Three different atoms in a one-dimensional trap

Atoms A, B and C of masses 2, 1 and 3 move on a continuous line, each in a harmonic trap with ħ = ω = 1. Pairs repel by gδ(x − x′), with g(AB) = 1, g(AC) = 10 and g(BC) = 10. E is the lowest level of even parity of the internal motion, without the centre of mass's ½.

Bounds are rounded outwards (lower ones down, upper ones up). Gaps come from the printed numbers.

In mass-scaled coordinates this is a plane oscillator, where a pair of reduced mass μ makes a δ line of strength γ = g√μ: 1√(2/3) = 0.81650 for AB, 10√(6/5) = 10.954 for AC and 10√(3/4) = 8.6603 for BC. Each ordering fills a wedge of angle φ, with cos²φ = (2/3) × (6/5)/2² = 1/5 (63.43°) for BAC, cos²φ = (2/3) × (3/4)/1² = 1/2 (45.00°) for ABC and cos²φ = (6/5) × (3/4)/3² = 1/10 (71.57°) for ACB. Free levels are 1, 3, 3, 3, 5, 5, 5, 5, …, and hard cores on all three pairs give 1 + 180°/71.57° in ACB, so 1 ≤ E ≤ 3.516.

In the free state with (0, 0) quanta along and across AB, √π V = 0.81650 + 10.954 + 8.6603 ≈ 20.431, so first order estimates 1 + 20.431/√π = 12.527, beyond even the hard-core value.

Weinstein weakens each line by letting it act on only n Hermite modes. With G their free resolvent, each negative eigenvalue of 1/γ + G(ε) is a level lifted above ε. Take ε = 2.37 and the mode exp(−x²/2), which leaves 1.87 for the motion across. On one line G = Γ(−0.685)/2Γ(−0.185) = 0.3344. Between lines √π G = Σⱼ C(2j, j) 4⁻ʲ cos²ʲφ/(2j + 1 − ε):
AB and AC: −1/1.37 + (1/10)/0.63 + (3/200)/2.63 + (1/400)/4.63 + (7/16000)/6.63 + …, so the whole series gives G = −0.3187
AB and BC: −1/1.37 + (1/4)/0.63 + (3/32)/2.63 + (5/128)/4.63 + (35/2048)/6.63 + …, so G = −0.1608
AC and BC: −1/1.37 + (1/20)/0.63 + (3/800)/2.63 + (1/3200)/4.63 + 2.73×10⁻⁵/6.63 + …, so G = −0.3662.
On AB, AC and BC, 1/γ + G = [[1.2247 + 0.3344, −0.3187, −0.1608], [−0.3187, 0.0913 + 0.3344, −0.3662], [−0.1608, −0.3662, 0.1155 + 0.3344]], with eigenvalues −0.0036, 0.792 and 1.65. Of one free level under 2.37, none can stay, so E ≥ 2.37. At 2.42, [[1.615, −0.296, −0.127], [−0.296, 0.481, −0.348], [−0.127, −0.348, 0.505]] lifts zero of one, too few.

Rayleigh–Ritz with polynomials in each wedge's polar coordinates gives upper bounds. Gaps are relative to the shift from 1, about 1.98.
n | trial functions | lower | upper | gap | time
1 | 7 | 2.37 | 3.26 | 45% | 0.14 s
2 | 19 | 2.941 | 2.982 | 2.1% | 0.16 s
4 | 61 | 2.9740 | 2.9789 | 0.25% | 0.18 s
8 | 127 | 2.9778 | 2.9789 | 0.056% | 0.24 s
16 | 271 | 2.97859 | 2.97888 | 0.015% | 0.56 s
32 | 433 | 2.978792 | 2.978876 | 0.0042% | 1.2 s
So 2.978792 ≤ E ≤ 2.978876. Eight modes give 2.554 without AB (whose trial ⟨V⟩ is 0.299), 2.045 without AC (whose trial ⟨V⟩ is 0.077) and 2.157 without BC (whose trial ⟨V⟩ is 0.065).

The same methods enclose the other low levels of this symmetry.
level | free | bounds (lower at n = 8) | all cores hard
second | 3 | [3.395638, 3.395714] | 1 + 180°/63.43° ≈ 3.838 in BAC
third | 3 | [4.304489, 4.304527] | 1 + 180°/45.00° ≈ 5.000 in ABC
fourth | 3 | [4.9039, 4.9077] | 3 + 180°/71.57° ≈ 5.515 in ACB
fifth | 5 | [5.37382, 5.37410] | 3 + 180°/63.43° ≈ 5.838 in BAC
sixth | 5 | [5.838780, 5.838782] | 1 + 360°/71.57° ≈ 6.030 in ACB

Scaling all couplings:
g(AB), g(AC), g(BC) | lower at n = 16 | upper
0.1, 1, 1 | 1.79982 | 1.79997
0.5, 5, 5 | 2.66726 | 2.66765
2, 20, 20 | 3.27540 | 3.27556
10, 100, 100 | 3.499243 | 3.499262